Rydberg blockade on a 39-site patch of the kagome lattice, at detuning Δ = −1

39 atoms sit on a triangular grid of spacing 1 (dots are empty):
 .   .   1   .   .   .   .   .
   .   2   .   3   .   .   .
 .   4   5   6   7   8   9   .
  10   .  11   .  12   .   .
13  14  15  16  17  18  19   .
   .  20   .  21   .  22   .
 .  23  24  25  26  27  28  29
  30   .  31   .  32   .  33
 .   .  34  35  36  37   .   .
   .   .   .  38   .   .   .
 .   .   .  39   .   .   .   .
A radius of 2.3 blockades 192 pairs. No such pair may be doubly excited. In units of half the Rabi frequency, H = −Σ σˣᵢ − Δk on the allowed configurations, where k counts excited atoms and Δ = −1. Bound the lowest energy E₀.

Bounds, including those on Hψ/ψ, ⟨k⟩ and the cliques' levels, are rounded outwards (lower ones down, upper ones up). Widths come from the printed bounds.

Keeping the blockade only inside the cliques {1,2,3,6}, {4,5,10,11,14,15}, {7,8,9,12,18}, {13}, {16,17,21,25,26}, {19,22,27,28,29}, {20,23,24,30,31}, {32,33,37}, {34,35,36,38,39} enlarges the space, which can only lower the energy. Each clique is then a superatom whose drive grows as √size, with lowest level −(−1 + √(1 + 4×6))/2 = −2, −(−1 + √(1 + 4×5))/2 > −1.792, −(−1 + √(1 + 4×4))/2 > −1.562, −(−1 + √(1 + 4×3))/2 > −1.303 and −(−1 + √(1 + 4×1))/2 > −0.619, so E₀ ≥ −2 − 5×1.792 − 1.562 − 1.303 − 0.619 = −14.444.

Off-diagonal elements are ≤ 0, so E₀ ≥ min Hψ/ψ for any ψ > 0 (Barta). The N(k) configurations with k excitations leave at most F(k) atoms free to be excited. Take ψ = 0.38ᵏ. Then Hψ/ψ (last column) is lowest for an excited set that leaves the most free:
k | N | such a set | F | −k/0.38 + k − 0.38F ≥
0 | 1 | {} | 39 | −14.82
1 | 39 | {39} | 34 | −14.56
2 | 549 | {30,39} | 29 | −14.29
3 | 3555 | {29,37,39} | 25 | −14.4
4 | 11,231 | {9,29,37,39} | 20 | −14.13
5 | 17,179 | {9,29,30,37,39} | 15 | −13.86
6 | 12,152 | {13,25,29,30,37,39} | 11 | −13.97
7 | 3671 | {1,11,13,25,30,37,39} | 6 | −13.71
8 | 348 | {1,11,13,25,29,30,37,39} | 3 | −14.2
9 | 5 | {1,8,11,13,22,25,30,37,39} | 0 | −14.69
So this ψ gives E₀ ≥ −14.82. From above, ψ = 0.3ᵏ weights the rows by N×0.09ᵏ, mostly k = 0 (8.1%), k = 1 (28.3%), k = 2 (35.9%), k = 3 (20.9%) and k = 4 (5.9%). The unrounded weights give ⟨k⟩ ≥ 1.910, so E₀ ≤ −(−1 + 2/0.3)⟨k⟩ ≤ −10.82.

Now let ψ be any function of k. Barta gives E₀ ≥ −14.24 if every ratio r(k) = ψ(k+1)/ψ(k) has F(k)r(k) ≤ 14.24 + k − k/r(k−1). Rounding each down:
  r(0) = 14.24/39 → 0.365
  r(1) = (14.24 + 1 − 1/0.365)/34 → 0.367
  r(2) = (14.24 + 2 − 2/0.367)/29 → 0.372
  r(3) = (14.24 + 3 − 3/0.372)/25 → 0.367
  r(4) = (14.24 + 4 − 4/0.367)/20 → 0.367
  r(5) = (14.24 + 5 − 5/0.367)/15 → 0.374
  r(6) = (14.24 + 6 − 6/0.374)/11 → 0.381
  r(7) = (14.24 + 7 − 7/0.381)/6 → 0.477
  r(8) = (14.24 + 8 − 8/0.477)/3 → 1.822
and finally 14.24 + 9 − 9/1.822 ≈ 18 ≥ 0. This is a tridiagonal eigenproblem with squared off-diagonals (k+1)F(k) = 39, 68, 87, 100, 100, 90, 77, 48, 27. Rayleigh's upper bound replaces F(k) by its mean (k+1)N(k+1)/N(k), giving 39, 2²×549/39 ≈ 56.3, 3²×3555/549 ≈ 58.3, 4²×11231/3555 ≈ 50.5, 5²×17179/11231 ≈ 38.2, 6²×12152/17179 ≈ 25.5, 7²×3671/12152 ≈ 14.8, 8²×348/3671 ≈ 6.07, 9²×5/348 ≈ 1.16.

Barta's and Rayleigh's bounds, each optimized separately, with parameters counted after symmetry and widths relative to the 11.068 that driving provably gains:
  ψ(k), from the two tridiagonal eigenvalues (9 parameters): [−14.2305, −10.8436], 31%
  a factor per excited atom (39 parameters, 0.5 s): [−13.7175, −11.0367], 24%
  × a function of k (47 parameters, 3 s): [−12.3169, −11.0442], 11%
  × a factor per free atom (85 parameters, 11 s): [−11.2686, −11.0670], 1.8%
  eigenvector (all 48,730 configurations, 0.1 s): [−11.0681, −11.0680]

Elsewhere ψ(k) gives [−7.83, −6.77] at Δ = −4, [−17.91, −13.06] at Δ = 0, [−28.23, −20.30] at Δ = 2 and [−181.35, −180.05] at Δ = 20. For large Δ the ends approach −9Δ − 27/Δ and −9Δ − 1.16/Δ.